A stack of four layers of electrons

Fermions with the Coulomb interaction fill parallel planes, each with density 1/(πr_s²) and a neutralizing background in that plane, with no tunnelling. In Hartree units, we bound the ground-state energy per particle, ε, for d = 1, 2 and 5.

Layer | Height z | Charge | r_s | Flavours | Principal masses
1 | 0 | −1 | 2 | 4 | 0.5
2 | d | −1 | 2 | 4 | 2, 10
3 | 3d | −1 | 3 | 4 | 2
4 | 4d | −1 | 2 | 2 | 5

Bounds on ε are rounded outwards (lower ones down, upper ones up). Gaps and the trial's gain come from the printed numbers.

A layer with ν flavours has kinetic energy at least t = 1/(ν m r_s²), and its Fermi sea has the exchange energy −8/(3π√ν r_s), with m the masses' geometric mean and exchange reduced by the ellipse. From above, each layer is independently a sea, a polarized sea or a crystal (a polarized determinant of Gaussians on a triangular lattice). Let x be its share of the particles.

Layer | Share x | t | Exchange | Best state | Kinetic | Potential
1 | 9/31 | 0.1250 | −0.212 | sea | 0.1250 | −0.2122
2 | 9/31 | 0.0140 | −0.204 | crystal | 0.0951 | −0.4591
3 | 4/31 | 0.0139 | −0.141 | crystal | 0.0704 | −0.3061
4 | 9/31 | 0.0250 | −0.300 | crystal | 0.0866 | −0.4871
So Σxt = 0.0494 and ε ≤ −0.277.

From below (Onsager, Lieb–Narnhofer), smear each charge of layer i, and its background, over a ball of radius Rᵢ, and let zᵢⱼ be the layers' distances. By Newton's theorem that can only lower repulsion. The smeared energy is positive, once the self-energies 3x/(5R) are added. A sheet's potential is −2πn|z|, so unsmearing the backgrounds costs xᵢ⟨|zᵢⱼ + h − h′| − zᵢⱼ⟩/r_s,j² for each ordered pair of layers, h and h′ being heights in their balls. Within a layer that's 18xR/(35r_s²). For hollow shells 3/5 and 18/35 become 1/2 and 2/3.

d = 1 | 1 | 2 | 3 | 4
R | 1.68 | 1.64 | 1.86 | 1.88
R/r_s | 0.84 | 0.82 | 0.62 | 0.94
self-energy | 0.1037 | 0.1062 | 0.0416 | 0.0927
own background | 0.0627 | 0.0612 | 0.0137 | 0.0702
The overlap 1–2 (1.68 + 1.64 > 1) costs 0.0280, 3–4 (1.86 + 1.88 > 1) costs 0.0172 and 2–3 (1.64 + 1.86 > 2) costs 0.0014. The remaining overlaps 1–3 and 2–4 together cost less than 0.0001. So ε ≥ 0.0494 − 0.3442 − 0.2078 − 0.0467, which certifies −0.550.

d = 2 | 1 | 2 | 3 | 4
R | 1.93 | 1.93 | 2.38 | 2.01
R/r_s | 0.97 | 0.97 | 0.79 | 1.0
self-energy | 0.0903 | 0.0903 | 0.0325 | 0.0867
own background | 0.0720 | 0.0720 | 0.0175 | 0.0750
The overlap 1–2 (1.93 + 1.93 > 2) costs 0.0061 and 3–4 (2.38 + 2.01 > 2) costs 0.0055. The remaining overlap 2–3 costs less than 0.0001. So ε ≥ 0.0494 − 0.2998 − 0.2365 − 0.0117, which certifies −0.499.

d = 5 | 1 | 2 | 3 | 4
R | 2.2 | 2.2 | 3.2 | 2.2
R/r_s | 1.1 | 1.1 | 1.1 | 1.1
self-energy | 0.0792 | 0.0792 | 0.0242 | 0.0792
own background | 0.0821 | 0.0821 | 0.0236 | 0.0821
The overlap 3–4 costs less than 0.0001. So ε ≥ 0.0494 − 0.2618 − 0.2699 − 0.0001, which certifies −0.483.

ε ≥ | d = 1 | d = 2 | d = 5
equal shells | −0.578 (R = 1.38) | −0.523 (R = 1.59) | −0.507 (R = 1.8)
unequal shells | −0.577 | −0.521 | −0.504
unequal balls | −0.550 | −0.499 | −0.483
best gap/0.326, the trial's gain over Σxt | 84% | 68% | 63%